Bounds on ground-state correlations in the Hubbard model on the two-leg ladder at n = 5/6

Spin-½ electrons move on an infinite one-dimensional lattice with sites A and B in each cell. Each cell's bonds, with the far end's cell offset in brackets, are of two types:
  α (legs): A–A(1), B–B(1), with t = 1
  β (rungs): A–B, with t = 0.7
Each site has three bonds.

  H = −Σ_bonds t T_ij + Σ_sites U d_i,

with T_ij = Σ_σ (c†_iσ c_jσ + h.c.), n_i = n_i↑ + n_i↓ and d_i = n_i↑ n_i↓. Here U = 6. There are n = 5/6 electrons per site, or 5/3 per cell, and e is the ground-state energy per site. What can be proved about ⟨d(A0)⟩ and ⟨S(A0)·S(A1)⟩, with S_i the spin at i, and about other local means, in any ground state averaged over the translations and point symmetries of H? Sites are named by position, so B1 is site B of cell 1.

Bounds and proved ranges are rounded outwards (lower ends down, upper ends up). Percentages and ratios come from the printed numbers.

Averaging also over spin rotations changes none of the means bounded here. The state's expectation values (moments) have the given density, and obey four more kinds of constraint. Minimizing and maximizing a mean over all symmetric moments that do so is a semidefinite program, whose dual certifies the range.

Positivity: ⟨O†O⟩ ≥ 0 for every O on one bond, and for all linear combinations of the following. Operators are taken from windows: those of radius 0 to 2, counted in bonds, around the sites A0 A1 hold 2, 6 and 10 sites. The largest supplies c_i; b_i. That of radius 1 supplies S_i; {n_i, n_i²}; c_i c_i; c†_i c_j; c_i c_j; ñ_i c_j; S_i c_j; c†_i c_j c_j; S_i S_j; S_i c_l; ñ_i c_l. Here a pair i, j is a bond; l is two bonds from i; ñ_i = n_i − 1; b_iσ = (2n_i,−σ − 1)c_iσ. Adjoints and all spin components are included. Positivity is also imposed for all O on the sites A0 B0 A1 B1. These involve 807 moments and give e ≥ −0.8059.

Energy: a ground state lies below every trial state. Uncorrelated sites, filled at random so as to minimize just the on-site terms, have energy 0. A Hartree–Fock state in a tripled cell (local spins up to 0.39, a net spin of 0.03 per site, densities that differ by up to 0.09 on equivalent sites) gives e ≤ −0.5213. Matrix-product states of bond dimension 16, 40 and 100 give e ≤ −0.6562, −0.6919 and −0.7053. So the moments' energy is held below −0.7053.

Stationarity: ⟨[H, O]⟩ = 0 for every number-conserving O. A search among O of low degree gave 14 independent equations with no new moments, raising the bound to −0.8051. Examples follow. We write P_ij = c†_i↑ c†_i↓ c_j↓ c_j↑ + h.c., X_ij = Σ_σ (c†_iσ c_jσ + h.c.) n_i,−σ, Y_ij = Σ_σ (c†_iσ c_jσ + h.c.)(n_i,−σ − n_j,−σ)², S_ij = ½ c†_i σ c_j + h.c. (σ being the Pauli matrices) and R_kij = c†_k↑ c†_k↓ (c_i↓ c_j↑ + c_j↓ c_i↑) + h.c.
O = Σ_σ n_i,−σ c†_iσ c_jσ − h.c., with i = A2, j = A1, gives after merging equivalent terms
  4⟨d(A1)⟩ − ⟨n(A1) n(A2)⟩ + 4⟨S(A1)·S(A2)⟩ + 2⟨P(A1,A2)⟩ + 3⟨Y(A1,A2)⟩ + 0.7⟨X(A1,B2)⟩ + ⟨X(A0,A2)⟩ − 0.35⟨n(A2) T(A1,B2)⟩ + 1.4⟨S(A2)·S(A1,B2)⟩ + 0.7⟨R(A2,A1,B2)⟩ − 0.5⟨n(A2) T(A1,A3)⟩ + 2⟨S(A2)·S(A1,A3)⟩ + ⟨R(A2,A1,A3)⟩ = 0.
From the best trial state's unrounded means these terms are about 0.17764, −0.63352, −0.98060, 0.08816, 1.60923, 0.02797, 0.06646, 0.00697, −0.10062, 0.03993, −0.02067, −0.44630 and 0.14136, with sum −0.02399. Without stationarity, the moments found at the lowest and highest ⟨d(A0)⟩ make it −1.36 and 1.24.
O = Σ_σ n_i,−σ c†_iσ c_jσ − h.c., with i = B0, j = A0, gives after merging equivalent terms
  2.8⟨d(A0)⟩ − 0.7⟨n(A0) n(B0)⟩ + 2.8⟨S(A0)·S(B0)⟩ + 1.4⟨P(A0,B0)⟩ + 3⟨Y(A0,B0)⟩ + 2⟨X(A0,B1)⟩ − ⟨n(B0) T(A0,B1)⟩ + 4⟨S(B0)·S(A0,B1)⟩ + 2⟨R(B0,A0,B1)⟩ = 0.
From the best trial state's unrounded means these terms are about 0.12435, −0.47414, −0.02988, 0.00965, 0.44250, 0.07990, 0.01990, −0.28748 and 0.11408, with sum −0.00112. Without stationarity, the moments found at the lowest and highest ⟨d(A0)⟩ make it −0.51 and 0.41.

Stability: the state is a ground state of H − μN for some chemical potential μ, so ⟨O†[H − μN, O]⟩ ≥ 0. This is imposed for linear combinations of one-site operators from the window of radius 1. Since μ is unknown, they have to conserve N. For Hermitian O it is the sum rule ⟨[O, [H, O]]⟩ ≥ 0:
  O = d(A0) gives 0.7⟨X(A0,B0)⟩ + 2⟨X(A0,A1)⟩ ≥ 0;
  O = n(A0) gives 0.7⟨T(A0,B0)⟩ + 2⟨T(A0,A1)⟩ ≥ 0.

The table has the proved ranges as constraints are added, and then as some are weakened again.
constraints | ⟨d(A0)⟩ | ⟨S(A0)·S(A1)⟩ | seconds
single bonds and energy | 0.001 to 0.250 | −0.612 to 0.123 | 0.1
positivity and energy | 0.011 to 0.094 | −0.341 to −0.037 | 5
+ stationarity | 0.026 to 0.077 | −0.326 to −0.040 | 5
+ stability | 0.026 to 0.077 | −0.326 to −0.040 | 5
all four, with the mean-field ceiling −0.5213 | 0.007 to 0.114 | −0.355 to 0.134 | 5
no energy ceiling | 0.000 to 0.417 | −0.373 to 0.209 | 4
no energy ceiling and no stability | 0.000 to 0.417 | −0.373 to 0.209 | 4
For ⟨d(A0)⟩, stationarity narrows the range by 39%. With no ceiling it is 8.2 times as wide. For ⟨S(A0)·S(A1)⟩, stationarity narrows the range by 5.9%. With no ceiling it is 2.0 times as wide.

With all constraints, the proved ranges are these, beside uncertified values.
mean | bonds apart | proved range | best trial state | mean field
⟨d(A0)⟩ | 0 | 0.026 to 0.077 | 0.044 | 0.044
⟨T(A0,A1)⟩ | 1 | 0.639 to 1.034 | 0.856 | 0.640
⟨T(A0,B0)⟩ | 1 | 0.008 to 0.792 | 0.330 | 0.420
⟨T(A0,A2)⟩ | 2 | −0.300 to 0.474 | 0.203 | 0.132
⟨T(A0,B1)⟩ | 2 | −0.174 to 0.270 | 0.051 | −0.021
⟨S(A0)·S(A1)⟩ | 1 | −0.326 to −0.040 | −0.245 | −0.099
⟨S(A0)·S(B0)⟩ | 1 | −0.402 to 0.144 | −0.011 | 0.011
⟨S(A0)·S(A2)⟩ | 2 | −0.369 to 0.158 | 0.026 | −0.065
⟨S(A0)·S(B1)⟩ | 2 | −0.260 to 0.142 | −0.002 | −0.011
⟨S(A0)·S(B2)⟩ | 3 | −0.473 to 0.250 | −0.004 | −0.013
⟨n(A0) n(B0)⟩ | 1 | 0.590 to 0.782 | 0.677 | 0.660
⟨n(A0) n(A1)⟩ | 1 | 0.568 to 0.704 | 0.634 | 0.633
⟨n(A0) n(B1)⟩ | 2 | 0.610 to 0.782 | 0.687 | 0.676
⟨n(A0) n(A2)⟩ | 2 | 0.580 to 0.789 | 0.684 | 0.690
⟨P(A0,A1)⟩ | 1 | 0.005 to 0.089 | 0.044 | 0.042
⟨P(A0,B0)⟩ | 1 | −0.053 to 0.071 | 0.007 | 0.011

The sign of the spin correlation is antiferromagnetic for ⟨S(A0)·S(A1)⟩, and left open for ⟨S(A0)·S(B0)⟩, ⟨S(A0)·S(A2)⟩, ⟨S(A0)·S(B1)⟩ and ⟨S(A0)·S(B2)⟩. The ranges exclude none of the mean-field values. The energy itself is known to 14% of the 0.7053 gained over the uncorrelated sites: −0.8051 ≤ e ≤ −0.7053.